Contact forces on a line: energy bounds for ABCD with masses 3 : 1 : 6 : 1

Particles on a continuous line, at zero total momentum, have H = Σpᵢ²/2mᵢ − Σgᵢⱼ δ(xᵢ − xⱼ), with ħ = 1, masses m_A = 3, m_B = 1, m_C = 6 and m_D = 1, and couplings g_AB = 2, g_AC = 2, g_AD = −1, g_BC = 3, g_BD = 1 and g_CD = 2. Bound the bottom E of the spectrum of ABCD, and test its stability.

Bounds given as decimals are rounded outwards (lower ones down, upper ones up), and decimal values of ε down. Percentages come from the printed numbers.

Pairs. If the kinetic energy is shared out as Σaᵢⱼpᵢⱼ², with pᵢⱼ conjugate to xᵢ − xⱼ, each attractive pair contributes at least −g²/4a. With μ the reduced mass, the naive a = 1/(6μ) drops the pairs' overall motion, and Hall and Post's a = (mᵢ + mⱼ)/(2μΣm) does not. Their optimized version also mixes spectators' momenta into each pᵢⱼ (particles are numbered alphabetically). Percentages are gaps to the best upper bound, relative to its size.
The attractive pairs AB, AC, BC, BD and CD get a = (2/9, 1/12, 7/36, 1/3, 7/36) and E ≥ −9/2 − 12 − 81/7 − 3/4 − 36/7 = −951/28 (142%), or a = (8/33, 9/44, 49/132, 2/11, 49/132) and E ≥ −33/8 − 44/9 − 297/49 − 11/8 − 132/49 ≥ −19.15 (36%). With p₁₂ = (p₁ − p₂)/2 + (5/26)p₃ + (2/13)p₄, p₁₃ = (p₁ − p₃)/2 − (1/6)p₂ − (1/4)p₄, p₂₃ = (p₂ − p₃)/2 − (7/22)(p₁ + p₄), p₂₄ = (p₂ − p₄)/2 + (8/33)p₁ + (5/22)p₃ and p₃₄ = (p₃ − p₄)/2 + (23/52)p₁ + (11/26)p₂, the shares can be a = (0.28973, 0.20774, 0.40104, 0.23945, 0.42751), rounded down, and E ≥ −17.26 (23%).

Orderings. Cut space into the orderings of the particles, and split each contact's g into shares y and y′ for the two orderings that meet there. In one ordering, give the particles numbers u that step up by y from left to right. Completing the squares |∂ᵢΨ + 2mᵢuᵢΨ|², with Σmu shifted to 0, absorbs those shares and leaves the energy ε = −2[Σmu² − (Σmu)²/Σm], so E ≥ min ε. One choice is y = g/2. Another is Barta's, 2mᵢuᵢ = −∂ᵢ ln ψ for ψ = exp(−Σκᵢⱼ|xᵢ − xⱼ|) with κ = μg, and then ε is ψ's local energy. Mirror images are counted together.
Here κ = 3/2 (AB), 4 (AC), −3/4 (AD), 18/7 (BC), 1/2 (BD) and 12/7 (CD).
ordering | ε for y = g/2 | 2mu from ψ | its ε
ABCD | −356/11 | −19/4, −11/7, 34/7, 41/28 | −8.04
ABDC | −284/11 | −19/4, −11/7, −55/28, 58/7 | −12.65
ACBD | −203/11 | −19/4, −2/7, 25/7, 41/28 | −11.22
ACDB | −137/11 | −19/4, −2/7, 13/28, 32/7 | −14.33
ADBC | −158/11 | −19/4, −83/28, −4/7, 58/7 | −14.04
ADCB | −86/11 | −19/4, −83/28, 22/7, 32/7 | −19.43
BACD | −144/11 | −32/7, −7/4, 34/7, 41/28 | −14.00
BADC | −56/11 | −32/7, −7/4, −55/28, 58/7 | −18.61
BCAD | −113/11 | −32/7, −22/7, 25/4, 41/28 | −18.86
BDAC | −53/11 | −32/7, −13/28, −13/4, 58/7 | −18.04
CABD | −179/11 | −58/7, 13/4, 25/7, 41/28 | −14.94
CBAD | −28 | −58/7, 4/7, 25/4, 41/28 | −13.47
Halving is limited by ABCD, where u = (0, 1, 5/2, 7/2) and E ≥ −2[203/4 − (39/2)²/11] = −356/11 (131%). Barta's choice is limited by ADCB, and gives E ≥ −19.43 (38%).

Best shares. Maximizing min ε, with y + y′ ≥ g at each contact, is a convex problem, whose solution is rounded here. The last column compares its multipliers with the orderings' probabilities in the best one-term trial state, each rounded so that they add up to 1.
ordering | y | ε | probability
ABCD | 0.359, 1.25, 0.652 | −14.16 | 0.096 / 0.121
ABDC | 0.295, 0.088, 1.348 | −14.17 | 0.025 / 0.027
ACBD | 0.989, 1.75, −0.706 | −14.17 | 0.140 / 0.158
ACDB | 0.884, 0.429, 1.706 | −14.18 | 0.069 / 0.068
ADBC | −0.72, 0.912, 1.255 | −14.15 | 0.026 / 0.024
ADCB | −0.743, 1.571, 1.745 | −14.17 | 0.056 / 0.048
BACD | 1.641, 0.9, 0.496 | −14.18 | 0.153 / 0.156
BADC | 1.705, −0.636, 1.504 | −14.17 | 0.039 / 0.034
BCAD | 1.8, 1.1, −0.257 | −14.17 | 0.164 / 0.143
BDAC | 1.873, −0.364, 1.116 | −14.17 | 0.050 / 0.044
CABD | 1.011, 1.45, −0.873 | −14.18 | 0.106 / 0.104
CBAD | 1.2, 0.55, −0.28 | −14.18 | 0.076 / 0.073
So E ≥ −14.18, and with six decimals in y, E ≥ −14.17 (1.0%, 0.09 s).

Upper bounds. The state exp(−Σ c × gap between neighbours) is continuous if each rate c depends only on the two groups that the gap separates, and an ordering then has weight Π1/c, as does its mirror image.
Barta's ψ has c = 19/4 (A|BCD), 32/7 (B|ACD), 58/7 (C|ABD), 41/28 (D|ABC), 177/28 (AB|CD), 141/28 (AC|BD) and 54/7 (AD|BC), and the weighted mean of its unrounded ε gives E ≤ −13.73. Rates (5.4, 4.2, 8.2, 1.8, 6.9, 5.3, 7.5) give −13.95, and a sum of six such terms gives −14.03 (5.8 s).

Result. The same method bounds the fragments, whose energies are the break-up thresholds. For the whole cluster, −14.17 ≤ E ≤ −14.03. The thresholds obey E(ABC) ≥ −12.31, E(BCD) ≥ −6.83, E(ACD) ≥ −4.84 and E(BD) + E(AC) ≥ −4.25, and the rest are no lower than the last, so ABCD is stable by at least 1.7.